Quantum Max Cut on a graph with 7 vertices and 12 edges

On 7 qubits, hᵢⱼ = (1 − SWAPᵢⱼ)/2 projects on a singlet. Bound the top eigenvalue λ of Σ hᵢⱼ over the 12 edges 1–2, 1–7, 2–3, 2–5, 3–4, 3–5, 3–6, 4–5, 4–7, 5–6, 5–7, 6–7.

Bounds are rounded outwards (lower ones down, upper ones up). Percentages come from the printed bounds, and the share of λ that the matching achieves is rounded down.

Any state's score bounds λ from below. A maximum cut, {1,3,5,7} | {2,4,6}, misses 1–7, 3–5, 5–7, and scores 9/2 as a product state. Singlets on the matching 1–7, 3–6, 4–5 leave 1/4 on the other edges, and score 3 + 9/4 = 5.25.

From above, a star of d edges has Σh ≤ (d+1)/2, so the positive parts of 2⟨h⟩ − 1 form a fractional matching. Its dual, yᵢ + yⱼ ≥ 1 with y = 1/2 on every vertex, gives λ ≤ (12 + 3.5)/2 = 7.75.

Squares of Hermitian operators are nonnegative, and expand by h² = h and {hᵢⱼ, hᵢₖ} = (hᵢⱼ + hᵢₖ − hⱼₖ)/2. Images are under (4 6).
  (3 − 2(h₁₂ + h₁₇))² = 9 − 6(h₁₂ + h₁₇) − 2h₂₇, weight 17
  (9 − 5(h₁₂ + h₂₅) − 3h₂₃)² = 81 − 45(h₁₂ + h₂₅) − 30h₂₃ − 7.5(h₁₃ + h₃₅) − 12.5h₁₅, weight 3
  (2 − (h₂₃ + h₃₄ + h₃₅ + h₃₆))² = 4 − 1.5(h₂₃ + h₃₄ + h₃₅ + h₃₆) − 0.5(h₂₄ + h₂₅ + h₂₆ + h₄₅ + h₄₆ + h₅₆), weight 94
  (2 − (h₃₄ + h₄₅ + h₄₇))² = 4 − 2(h₃₄ + h₄₅ + h₄₇) − 0.5(h₃₅ + h₃₇ + h₅₇), weight 43, 2 images
  (8 − 3(h₂₅ + h₅₇) − 2h₃₅ − 4(h₄₅ + h₅₆))² = 64 − 19.5(h₂₅ + h₅₇) − 14h₃₅ − 24(h₄₅ + h₅₆) − 3(h₂₃ + h₃₇) − 6(h₂₄ + h₂₆ + h₄₇ + h₆₇) − 4.5h₂₇ − 4(h₃₄ + h₃₆) − 8h₄₆, weight 3
  (7 − 3(h₁₇ + h₄₇ + h₅₇ + h₆₇))² = 49 − 19.5(h₁₇ + h₄₇ + h₅₇ + h₆₇) − 4.5(h₁₄ + h₁₅ + h₁₆ + h₄₅ + h₄₆ + h₅₆), weight 7
The weighted sum is ≥ 0, with constant 17×9 + 3×81 + 94×4 + 2×43×4 + 3×64 + 7×49 = 1651. Dropping non-edges, each coefficient of −h should reach 239:
  1–2: 17×6 + 3×45 = 237, short by 2
  1–7: 17×6 + 7×19.5 = 238.5, short by 0.5
  2–3: 3×30 + 94×1.5 + 3×3 = 240
  2–5: 3×45 + 94×0.5 + 3×19.5 = 240.5
  3–4, 3–6: 94×1.5 + 43×2 + 3×4 = 239
  3–5: 3×7.5 + 94×1.5 + 2×43×0.5 + 3×14 = 248.5
  4–5, 5–6: 94×0.5 + 43×2 + 3×24 + 7×4.5 = 236.5, short by 2.5 each
  4–7, 6–7: 43×2 + 3×6 + 7×19.5 = 240.5
  5–7: 2×43×0.5 + 3×19.5 + 7×19.5 = 238, short by 1
Since h ≤ 1, λ ≤ (1651 + 8.5)/239 < 6.9436.

Diagonalization certifies 6.29263 ≤ λ ≤ 6.29264. Measured from the lower end, the stars are 23% off and these squares 10%. At level k of a hierarchy, a semidefinite program finds the best sum of squares of degree-k polynomials in Paulis or swaps:
  Pauli level 1 (16 moments): λ ≤ 8.4697, 35% off
  swap level 1 (81 moments): λ ≤ 6.4483, 2.5% off
  Pauli level 2 (81 moments): λ ≤ 6.3663, 1.2% off
  swap level 2 (141 moments, 0.8 s): λ ≤ 6.29264, <0.001% off

Uncertified ⟨h⟩ at swap level 1 (in brackets, the top eigenstate), for one edge of each symmetry class: 0.65 (0.49) on 1–2, 0.66 (0.74) on 1–7, 0.45 (0.50) on 2–3, 0.74 (0.81) on 2–5, 0.70 (0.70) on 3–4, 0.12 (0.11) on 3–5, 0.49 (0.40) on 4–5, 0.54 (0.49) on 4–7, 0.36 (0.45) on 5–7. The relaxation puts 7.737 on the 21 pairs within {1…7}, where a total spin ≥ 1/2 allows (7 − 1)(7 + 3)/8 = 7.5. That constraint alone gives 6.3421, closing 68% of the gap.

Total spin 7/2 scores 0. For each lower total spin S, the top eigenvalue, and its bound from swap level 1 with ⟨hS²⟩ = S(S+1)⟨h⟩ imposed:
  S = 5/2, irrep [6,1], dimension 7 − 1 = 6: 3.089; bound 3.090
  S = 3/2, irrep [5,2], dimension 21 − 7 = 14: 5.086; bound 5.133
  S = 1/2, irrep [4,3], dimension 35 − 21 = 14: 6.293; bound 6.335
Only S = 1/2 has a bound reaching λ.

By the printed squares alone, the matching achieves 5.25/6.9436 ≥ 75.6% of λ.